Proving the ground-state spin of a seven-site cluster with 10 bonds as the repulsion varies

The seven sites have one orbital each, and the 10 bonds are 1–2–3–4–5, 1–3, 1–4, 1–7, 2–4, 2–6 and 3–6. The Hamiltonian is H = −t Σ hᵢⱼ + U Σ nᵢ↑nᵢ↓, where hᵢⱼ = Σσ (c†ᵢσ cⱼσ + h.c.) hops along a bond. Here t = 1, so energies are in units of t.

E(S) is the finite model's lowest energy with four electrons and total spin S. Which spin is lowest at each point of 0.5 ≤ U ≤ 3?

Lower bounds are rounded down, intervals where the spin is proved are rounded inwards, and those that contain a crossing outwards. Percentages come from the printed intervals.

The one-electron levels are −3.441, −0.793, −0.618, 0.399, 1, 1.618 and 1.836, so four free electrons close a shell below a gap of 0.175. Values on a grid prove nothing in between, but each E is a minimum of functions linear in U, and so is concave. It therefore lies above the chord through any two lower bounds, between their points, and below the straight line ⟨H(U)⟩ of any one trial state, whose slope is that state's number of doubly occupied sites. The lower bounds below come from verified Cholesky factorizations (the numbers of multiplets are 196 for S = 0 and 210 for S = 1; 0.2 s in all), and the lines from the lowest state at each point, rounded upwards.

U | E(0) ≥ | line above E(0) | E(1) ≥ | line above E(1) | other spins ≥
0.5 | −8.1949 | −8.4384 + 0.4873U | −8.1146 | −8.2853 + 0.3417U | −4.4537
1.2 | −7.8999 | −8.3389 + 0.366U | −7.8911 | −8.2484 + 0.2979U | −4.4537
1.35 | −7.8465 | −8.315 + 0.3472U | −7.8471 | −8.2373 + 0.2892U | −4.4537
1.5 | −7.7957 | −8.2908 + 0.3302U | −7.8043 | −8.2253 + 0.2807U | −4.4537
2 | −7.6429 | −8.2098 + 0.2836U | −7.6707 | −8.1792 + 0.2544U | −4.4537
3 | −7.3939 | −8.0511 + 0.2191U | −7.4397 | −8.0675 + 0.2094U | −4.4537

The lines above E(1) from U = 2 and 3 meet at U ≈ 2.4822, at a height of −7.5477. The nearest rival chord, under E(0), is at −7.5228 there and clears both ends too, so S = 1 on that whole interval. Between U = 1.2 and 1.35, the chord under E(1) minus the line −8.3389 + 0.366U above E(0) goes from 0.0086 to −0.0023, which gives S = 0 from 1.2 up to 1.318. The points were chosen one at a time, each near the middle of a long stretch that was still open. Using every interval's chords and the lines from its two ends, they decide this much:

point added | proved | share of the range left open
0.5 and 3 | S = 0 on (0.5, 0.86); S = 1 on (2.6, 3) | 70%
2 | S = 0 on (0.5, 0.91); S = 1 on (1.76, 3) | 34%
1.5 | S = 0 on (0.5, 1.05); S = 1 on (1.43, 3) | 15%
1.2 | S = 0 on (0.5, 1.31); S = 1 on (1.38, 3) | 2.8%
1.35 | S = 0 on (0.5, 1.334); S = 1 on (1.345, 3) | 0.44%

The singlet and the triplet cross somewhere in 1.334 ≤ U ≤ 1.345. At U = 1.35 their lines' slopes are 0.3472 and 0.2892, so raising U favours the triplet.